Ground-state bootstrap of two coupled Kerr oscillators

Bosonic modes a and b have, with no cut-off on the number of quanta,
  H = a†²a² + a†a + b†²b² + b†b − 2(a†²b + b†a²) − (a†b + b†a).
Bound its lowest eigenvalue E₀ on both sides.

Bounds, including derived ones, are rounded outwards (lower ones down, upper ones up). Widths and growth factors come from the printed numbers, and keep two significant digits.

Means are taken in a ground state, averaged over complex conjugation, so they are real. The equations of motion are
  [a, H] = 2a†a² − 4a†b + a − b
  [b, H] = 2b†b² − 2a² − a + b
Stationarity, ⟨[O, H]⟩ = 0, gives
  O = a: 2⟨a†a²⟩ − 4⟨b†a⟩ + ⟨a⟩ − ⟨b⟩ = 0
  O = b: 2⟨b†b²⟩ − 2⟨a²⟩ − ⟨a⟩ + ⟨b⟩ = 0
  O = a²: 4⟨a†a³⟩ − 8⟨a†ab⟩ + 4⟨a²⟩ − 2⟨ab⟩ − 4⟨b⟩ = 0
  O = a†b: −2⟨a†b†a²⟩ + 2⟨b†²ab⟩ − 2⟨a†a²⟩ + 4⟨b†ab⟩ − ⟨a†a⟩ + ⟨b†b⟩ = 0
  O = ab: 2⟨a†a²b⟩ + 2⟨b†ab²⟩ − 2⟨a³⟩ − 4⟨b†²a⟩ − ⟨a²⟩ + 2⟨ab⟩ − ⟨b²⟩ = 0
No operator lowers the ground energy, so ⟨O†[H, O]⟩ ≥ 0:
  O = a: −2⟨a†²a²⟩ + 4⟨b†a²⟩ − ⟨a†a⟩ + ⟨b†a⟩ ≥ 0
  O = a†: 2⟨a†²a²⟩ − 4⟨b†a²⟩ + 5⟨a†a⟩ − ⟨b†a⟩ + 1 ≥ 0
  O = b: −2⟨b†²b²⟩ + 2⟨b†a²⟩ + ⟨b†a⟩ − ⟨b†b⟩ ≥ 0
  O = b†: 2⟨b†²b²⟩ − 2⟨b†a²⟩ − ⟨b†a⟩ + 5⟨b†b⟩ + 1 ≥ 0
  O = a†a: 8⟨b†a²⟩ + ⟨b†a⟩ ≥ 0
  O = a†b: 2⟨a†²b†a²b⟩ − 2⟨a†b†²ab²⟩ + 2⟨a†b†a³⟩ − 4⟨b†²a²b⟩ + ⟨a†b†a²⟩ + 4⟨a†b†ab⟩ − ⟨b†²ab⟩ − 2⟨b†²b²⟩ + 2⟨b†a²⟩ + ⟨b†a⟩ ≥ 0

By themselves, squares O†O with O above degree 2 add nothing, since their leading terms can't cancel. They count in the rows that impose both ⟨O†O⟩ ≥ 0 and ⟨O†[H, O]⟩ ≥ 0. The table has the least and greatest ⟨H⟩ that the constraints allow, for all O up to a degree, from exactly checked semidefinite duals. The width between them is relative to 1.15, the best upper bound's gain over the best coherent state, whose energy is about −3.935.

constraints | free moments | lower | upper | width | seconds
squares only | 37 | −5.106 | none | — | 0.05
both, degree 2 | 55 | −5.105 | −0.140 | 4.3 | 0.2
both, degree 3 | 126 | −5.085774 | −5.045 | 0.035 | 2
both, degree 4 | 236 | −5.08573074 | −5.0857283 | 2.1×10⁻⁶ | 26

A trial state with 30 oscillator states a mode gives E₀ ≤ −5.08573073. With constraints left out at degree 3, each bound's distance from the opposite end of the best interval, [−5.08573074, −5.08573073], grows by the factor in brackets:

restriction | lower | upper
O above degree 2 only annihilates | −5.098 (×280) | −0.427 (×110)
O above degree 2 has at most one creation operator | −5.08641 (×16) | −0.964 (×100)
no O above degree 2 mixes modes | −5.0899 (×96) | −1.219 (×95)
⟨O†[H, O]⟩ ≥ 0 only to degree 2, stationarity kept | −5.08590 (×3.9) | −1.054 (×99)
⟨O†O⟩ only to degree 2 | −5.0957 (×230) | −2.276 (×69)

With ⟨H⟩ at most the trial state's energy, the constraints bound other means, beside uncertified values.

mean of | certified at degree 3 | an optimum with squares only
a†a | [3.08365, 3.08393] | 3.10
b†b | [2.39380, 2.39410] | 2.40
a†²a² | [8.7990, 8.8006] | 8.80
a† + a | [3.37827, 3.37852] | 3.36
a†² + a² | [5.10182, 5.10275] | 4.97
a†b + b†a | [5.20878, 5.20937] | 5.21
a†b† + ab | [3.5976, 3.5988] | 3.42
a†b†ab | [6.47853, 6.47953] | 6.54

The best coherent state, rounded to a = 1.7 and b = 1.4, gives E₀ ≤ −3.900. The ratio ⟨a†²a²⟩/⟨a†a⟩² is in [0.9251, 0.9256], so the number distribution is narrower than Poisson's. The variance of a + a† is in [0.8547, 0.8580], below the vacuum's 1. The covariance of a†a and b†b is negative, in [−0.9048, −0.9021].